Where the heavier nuclei go in HeH₅⁶⁺ as a piece of the simple cubic lattice

Sites 1–6 are fixed at (0,0,0), (0,0,1), (0,1,1), (1,1,1), (2,1,0) and (2,1,1), in units of 0.9. Arrangement I has He on 1; II has He on 2; III has He on 3; IV has He on 4; V has He on 5; VI has He on 6. The other sites hold protons. An electron in ℝ³ has H = −½Δ − Σ Zᵢ/rᵢ in atomic units, Zᵢ being the 6 charges and rᵢ its distances to them. How do I, II, III, IV, V and VI rank by the ground energy E, and by E + U with the nuclear repulsion U?

Bounds are rounded outwards (lower ones down, upper ones up). Differences and the percentage come from the printed bounds.

First, each one's point group, its repulsion, and the upper bound from an atomic orbital exp(−Zᵢrᵢ) on the best site:
I (C₁): U = 6/0.9 + 4/√1.62 + 2/√2.43 + 1/1.8 + 4/√4.05 + 3/√4.86 is in [14.99636, 14.99637]. Site 1 feels the potential 1/0.9 + 1/1.27 + 1/1.56 + 1/2.01 + 1/2.20 ≈ 3.49, and gives E ≤ −5.38.
II (C₁): U = 7/0.9 + 4/√1.62 + 1/√2.43 + 1/1.8 + 4/√4.05 + 3/√4.86 is in [15.46597, 15.46598]. Site 2 feels the potential 2/0.9 + 1/1.27 + 1/2.01 + 1/2.20 ≈ 3.96, and gives E ≤ −5.77.
III (C₁): U = 7/0.9 + 4/√1.62 + 1/√2.43 + 2/1.8 + 4/√4.05 + 2/√4.86 is in [15.56792, 15.56793]. Site 3 feels the potential 2/0.9 + 1/1.27 + 1/1.8 + 1/2.01 ≈ 4.06, and gives E ≤ −5.87.
IV (C₁): U = 7/0.9 + 5/√1.62 + 2/√2.43 + 1/1.8 + 3/√4.05 + 2/√4.86 is in [15.94263, 15.94264]. Site 4 feels the potential 2/0.9 + 2/1.27 + 1/1.56 ≈ 4.44, and gives E ≤ −6.22.
V (C₁): U = 6/0.9 + 4/√1.62 + 1/√2.43 + 1/1.8 + 5/√4.05 + 3/√4.86 is in [14.85176, 14.85177]. Site 5 feels the potential 1/0.9 + 1/1.27 + 2/2.01 + 1/2.20 ≈ 3.35, and gives E ≤ −5.24.
VI (C₁): U = 7/0.9 + 3/√1.62 + 1/√2.43 + 2/1.8 + 4/√4.05 + 3/√4.86 is in [15.23585, 15.23586]. Site 6 feels the potential 2/0.9 + 1/1.8 + 1/2.01 + 1/2.20 ≈ 3.73, and gives E ≤ −5.55.

By Lieb's monotonicity theorem, E can't fall if none of the 15 distances shrinks. No matching of equal nuclei does that for any two of I, II, III, IV, V and VI.

Write E = −k²/2. Relative to −½Δ + k²/2, each k/rᵢ has the eigenvalue 1/n on the nth shell of Sturmians (hydrogen orbitals with exponent k) about its site. Raising these to 1/(N+1) past shell N can only strengthen the attraction, and dropping them only weaken it, so finite matrices enclose E (Birman–Schwinger). The table has these enclosures, and how many of the 15 pairs they order.
N | I | II | III | IV | V | VI | by E | by E+U | time
2 | [−7.09, −4.29] | [−7.29, −4.53] | [−7.30, −4.58] | [−7.32, −4.65] | [−7.06, −4.14] | [−7.23, −4.31] | 0 | 0 | 90 ms
4 | [−6.04, −5.60] | [−6.33, −5.81] | [−6.40, −5.95] | [−6.54, −6.19] | [−5.90, −5.48] | [−6.14, −5.66] | 4 | 2 | 0.2 s
6 | [−5.95, −5.83] | [−6.22, −6.09] | [−6.31, −6.19] | [−6.467, −6.381] | [−5.80, −5.69] | [−6.04, −5.90] | 13 | 11 | 0.8 s
8 | [−5.921, −5.877] | [−6.195, −6.142] | [−6.285, −6.238] | [−6.451, −6.412] | [−5.779, −5.733] | [−6.009, −5.955] | 15 | 12 | 4.4 s

N = 8 leaves open I/V, II/III, II/VI in E + U. The ground state is invariant under its point group, and the same shells give a floor ρ under the second invariant level. So an invariant Gaussian trial function with variance σ² has Temple's E ≥ ⟨H⟩ − σ²/(ρ − ⟨H⟩).
I: 678 functions (17 s) give E ≤ ⟨H⟩ ≤ −5.904469 and σ² ≤ 0.000133; with ρ = −4.74, E(I) ≥ −5.904469 − 0.000133/1.164469 ≥ −5.90459.
II: 678 functions (18 s) give E ≤ ⟨H⟩ ≤ −6.175896 and σ² ≤ 0.000173; with ρ = −4.73, E(II) ≥ −6.175896 − 0.000173/1.445896 ≥ −6.17602.
III: 678 functions (17 s) give E ≤ ⟨H⟩ ≤ −6.267907 and σ² ≤ 0.000181; with ρ = −4.62, E(III) ≥ −6.267907 − 0.000181/1.647907 ≥ −6.26802.
V: 678 functions (17 s) give E ≤ ⟨H⟩ ≤ −5.761741 and σ² ≤ 0.000164; with ρ = −4.86, E(V) ≥ −5.761741 − 0.000164/0.901741 ≥ −5.76193.
VI: 678 functions (18 s) give E ≤ ⟨H⟩ ≤ −5.988639 and σ² ≤ 0.000166; with ρ = −4.87, E(VI) ≥ −5.988639 − 0.000166/1.118639 ≥ −5.98879.

With the best bounds above, the differences in E are III − IV in [0.143, 0.184], II − III in [0.09188, 0.09213], VI − II in [0.18710, 0.18739], I − VI in [0.08404, 0.08433] and V − I in [0.14253, 0.14285]. So IV < III < II < VI < I < V. The widest enclosure is 6.0% of the least difference between IV and V, 0.65007. The differences in E + U are I − V in [0.00174, 0.00208], VI − I in [0.15515, 0.15546], II − VI in [0.04272, 0.04303], III − II in [0.00981, 0.01008] and IV − III in [0.191, 0.231]. So V < I < VI < II < III < IV.